Entropy of the hard-core lattice gas on the simple cubic lattice

The infinite simple cubic lattice has a site at each integer (x,y,z). Bonds join sites that differ by (1,0,0), (0,1,0) or (0,0,1). Each site holds n = 0 or 1 particles. The Boltzmann weight has a factor (1 − nᵢnⱼ) for each bond. Z sums these weights on a box of N sites with free boundaries. Bound p = lim (ln Z)/N, the entropy per site.

Bounds are rounded outwards (lower ones down, upper ones up), and the gaps between them come from the printed numbers.

Label sublattices by x + y + z mod 2, and give the states 0, 1 independent probabilities (1, 0) on sublattice 0; (1/2, 1/2) on sublattice 1, which breaks no exclusion. No state has an entropy above p, so p ≥ 0.3465.

Order the sites by z, then y, then x, and write the weight as a product of one factor W per site, which depends on that site and on a few earlier ones, its shield. Summing over the last site turns its W into a number R(shield), and so on backwards, so each site multiplies Z by between min R and max R. Moving a positive factor from some sites in one W to their translates in another leaves p unchanged, and can make R more even. Site 0 is the origin, and its shield is the first k of 1, 2, … = (−1,0,0), (0,−1,0), (0,0,−1), (1,−1,0), (0,1,−1), (1,0,−1), (1,1,−1), (2,−1,0), (0,2,−1), (−1,1,−1), (2,0,−1), (1,2,−1), (2,1,−1), (−2,0,0). States that break an exclusion within the shield cannot occur, and are left out.

With nothing moved, only the sites that interact with site 0 matter.
W = (1 − n₀n₁)(1 − n₀n₂)(1 − n₀n₃), so R(000) = 2, and otherwise R = 1.
Hence 1 ≤ e^p ≤ 2, and 0.000 ≤ p ≤ 0.694.

At k = 3, move factors from 1 to 0; 2 to 0 and 3 to 0.
W = (1 − n₀n₁)(1 − n₀n₂)(1 − n₀n₃) · (6/7)^(3n₀ − n₁ − n₂ − n₃), so R(000) = 1 + 216/343 = 559/343, R(001) = R(010) = R(100) = 7/6, R(011) = R(101) = R(110) = 49/36, R(111) = 343/216.
Hence 7/6 ≤ e^p ≤ 559/343, and 0.154 ≤ p ≤ 0.489.

At k = 4, move factors from 1 to 0; 2 to 0; 3 to 0 and 1,2 to 0,4.
With the exclusion already obeyed on 2–4, W = (1 − n₀n₁)(1 − n₀n₂)(1 − n₀n₃) · (7/9)^(3n₀ − n₀n₄ − n₁ + n₁n₂ − n₂ − n₃), so R(0000) = 1 + 343/729 = 1072/729, R(0001) = 1 + 49/81 = 130/81, R(0110) = R(1010) = R(1011) = R(1110) = 81/49, and otherwise R = 9/7.
Hence 9/7 ≤ e^p ≤ 81/49, and 0.251 ≤ p ≤ 0.503.

Next, arbitrary moved factors are optimized for each side separately, the lower one by a local search. The upper bound is then the Markov entropy decomposition, which replaces the entropy per site by that of a site given its shield. Gaps are relative to Δ ≈ 0.366, the midpoint of the best bounds.
k | shield states | p ≥ | p ≤ | gap/Δ | time
3 | 8 | 0.322 | 0.482 | 44% | 0.09 s
4 | 12 | 0.322 | 0.415 | 25% | 0.09 s
5 | 18 | 0.322 | 0.415 | 25% | 0.09 s
6 | 30 | 0.322 | 0.383 | 17% | 0.09 s
8 | 70 | 0.322 | 0.383 | 17% | 0.1 s
10 | 220 | 0.340 | 0.383 | 12% | 0.2 s
12 | 520 | 0.348 | 0.383 | 9.6% | 0.3 s
14 | 1,110 | 0.350 | 0.382 | 8.7% | 0.8 s

Adding (1,−1,0) at k = 4 divides the gap by 1.7, while adding (0,1,−1) at k = 5 doesn't change it to the digits shown. The table's lower bounds first beat the product state's at k = 12. The Bethe approximation, 0.3576, is not excluded by the bounds. At k = 12, the upper bound is 0.694 with nothing moved, 0.482 with one-site factors, 0.408 with pairs and 0.383 with triples, as with all factors.

The local distribution that attains the k = 14 upper bound has, uncertified, ⟨nᵢ⟩ = 0.228, against 0.250 in the product state. With an added weight w^(nᵢ) for each site, the bounds on p are these.
w | product state ≥ | k = 12 ≥ | k = 12 ≤
4/5 | 0.293 | 0.310 | 0.335
7/8 | 0.314 | 0.325 | 0.353
10/11 | 0.323 | 0.331 | 0.362
1 | 0.346 | 0.348 | 0.383
11/10 | 0.370 | 0.365 | 0.405
8/7 | 0.380 | 0.372 | 0.414
5/4 | 0.405 | 0.388 | 0.436